Consistent marginals for the spin-(1, ½) Heisenberg two-leg ladder with four-spin exchange

Each cell n ∈ ℤ has spins aₙ and bₙ of lengths 1 and ½ (ħ = 1), and

H = Σₙ [aₙ·aₙ₊₁ + bₙ·bₙ₊₁ + 1.5 aₙ·bₙ + 0.25 (aₙ·bₙ)(aₙ₊₁·bₙ₊₁)].

Bound the ground-state energy per cell, e, by requiring a cluster's density matrix to look translation invariant.

Gaps and percentages come from the printed, rounded numbers, unless stated otherwise.

On the consecutive sites a₁, b₁, a₂, b₂, a₃ (written a₁…a₃), sharing each term equally among its copies gives

K = (1/2) (a₁·a₂ + a₂·a₃) + b₁·b₂ + (3/4) (a₁·b₁ + a₂·b₂) + (1/4) (a₁·b₁)(a₂·b₂),

whose translates add up to H. The lowest sectors of K begin at −2.229 for total spin 0 (4 multiplets), −2.7488 for 1 (9) and −1.879 for 2 (8). So e ≥ −2.7488 (bounds are verified and rounded outwards). Averaged over translations, the true state has the same reduced density matrix (marginal) on a₁b₁a₂ and a₂b₂a₃, and minimizing ⟨K⟩ under that condition raises the bound to −2.7110. To see what matters, each row below requires one more operator to have the same mean on all its copies in the cluster. Each was picked for its gain and simplicity, from up to 13 tried at that step. Any last rows that gained almost nothing are left out.

operator | copies' means in the previous optimal density matrix | e ≥ | part of the full gain so far | lost if only this row is dropped (from unrounded values)
aₙ·bₙ | −0.77, −0.65 | −2.7337 | 40% | 83%
bₙ·aₙ₊₁ | 0.478, 0.444 | −2.7181 | 81% | 58%
aₙ·aₙ₊₁ | −1.28, −1.47 | −2.7116 | 98% | 17%

The multipliers of these conditions add terms that cancel between translates. Rounded, they give the certificate

K′ = 0.55 a₁·a₂ + 0.45 a₂·a₃ + b₁·b₂ + 0.45 a₁·b₁ + 1.05 a₂·b₂ + 0.25 (a₁·b₁)(a₂·b₂) + 0.85 b₁·a₂ − 0.85 b₂·a₃.

The lowest sectors of K′ begin at −2.052 for total spin 0, −2.7124 for 1 and −2.700 for 2. So e ≥ −2.7124. The last row's −2.7116 uses the multipliers before rounding, and the full −2.7110 uses all the conditions, in separate certificates.

On b₁…a₄, equal shares give −2.6773, and equal marginals on b₁…a₃ and b₂…a₄ give −2.6534.

operator | copies' means in the previous optimal density matrix | e ≥ | part of the full gain so far | lost if only this row is dropped (from unrounded values)
bₙ·aₙ₊₁ | 0.456, 0.424, 0.490 | −2.6590 | 77% | 62%
{aₙ·aₙ₊₁, aₙ₊₁·bₙ} (anticommutator) | −1.390, −1.339 | −2.6578 | 82% | 7%
(bₙ·aₙ₊₂)(aₙ₊₁·bₙ₊₁) | 0.351, 0.406 | −2.6554 | 92% | 16%
aₙ·aₙ₊₁ | −1.359, −1.284 | −2.6542 | 97% | 1%
{bₙ·aₙ, aₙ·aₙ₊₁} (anticommutator) | 1.693, 1.637 | −2.6539 | 98% | 2%

Rounded, the multipliers of these conditions give

K″ = 0.48 a₂·a₃ + 0.52 a₃·a₄ + 0.5 b₁·b₂ + 0.5 b₂·b₃ + 0.75 a₂·b₂ + 0.75 a₃·b₃ + 0.25 (a₂·b₂)(a₃·b₃) + 0.24 b₁·a₂ − 0.86 b₂·a₃ + 0.62 b₃·a₄ − 0.08 {a₂·a₃, a₃·b₂} + 0.08 {a₃·a₄, a₄·b₃} − 0.1 (b₁·a₃)(a₂·b₂) + 0.1 (b₂·a₄)(a₃·b₃) + 0.02 {b₂·a₂, a₂·a₃} − 0.02 {b₃·a₃, a₃·a₄}.

The lowest sectors of K″ begin at −2.642 for total spin ½, −2.6546 for 3/2 and −1.779 for 5/2. So e ≥ −2.6546. The last row's −2.6539 uses the multipliers before rounding, and the full −2.6534 uses all the conditions, in separate certificates.

Matrix-product states of bond dimension χ give e ≤ −2.363 (χ = 2), −2.490 (χ = 4), −2.523 (χ = 8), −2.533 (χ = 16) and −2.535 (χ = 32). The best product state found has −1.938, so the correlation energy is about 0.597. The table's three lower bounds impose no condition, equal means for the terms of H, and equal marginals. The gap from the third to −2.535 is given relative to the correlation energy.

best cluster tried of each length | states | no condition | terms of H | marginals | gap | time
a₁…a₃ | 108 | −2.7488 | −2.7335 | −2.7110 | 29% | 0.1 s
b₁…a₄ | 216 | −2.6773 | −2.667 | −2.6534 | 20% | 0.1 s
a₁…a₄ | 648 | −2.718 | −2.650 | −2.639 | 17% | 0.3 s
a₁…b₄ | 1296 | −2.744 | −2.641 | −2.639 | 17% | 0.5 s
a₁…a₅ | 3888 | −2.647 | −2.595 | −2.589 | 9.0% | 6 s

Hence −2.589 ≤ e ≤ −2.535. The lower bound comes from the marginals on a₁…a₅, by a separate certificate that is not printed. On a₁…a₅, operators outside H close 10% of the gap left at −2.595.

uncertified mean | optimum on 5 spins | on 9 | trial state
aₙ·aₙ₊₁ | −1.392 | −1.286 | −1.244
bₙ·bₙ₊₁ | −0.439 | −0.331 | −0.316
aₙ·bₙ | −0.691 | −0.755 | −0.756
(aₙ·bₙ)(aₙ₊₁·bₙ₊₁) | 0.624 | 0.645 | 0.640
bₙ·aₙ₊₁ | 0.470 | 0.464 | 0.451

The optimum has entropy 1.70 bits on a₁…a₃ but 2.24 on a₁b₁a₂, a drop that no translation-invariant state can have. On a₁…a₅ the drop is 0.66 bits.

With coefficient g on O = (aₙ·bₙ)(aₙ₊₁·bₙ₊₁), equal marginals within a₁…b₄ and freshly optimized trial states with χ ≤ 16 give:

g | e ≥ | e ≤ | product state | gap | ⟨O⟩ at the optimum | in the trial state
0.125 | −2.724 | −2.616 | −1.969 | 17% | 0.698 | 0.687
0.25 | −2.639 | −2.533 | −1.938 | 18% | 0.653 | 0.641
0.375 | −2.561 | −2.456 | −1.906 | 19% | 0.603 | 0.590
0.5 | −2.489 | −2.386 | −1.875 | 20% | 0.549 | 0.531
0.75 | −2.366 | −2.268 | −1.813 | 22% | 0.430 | 0.410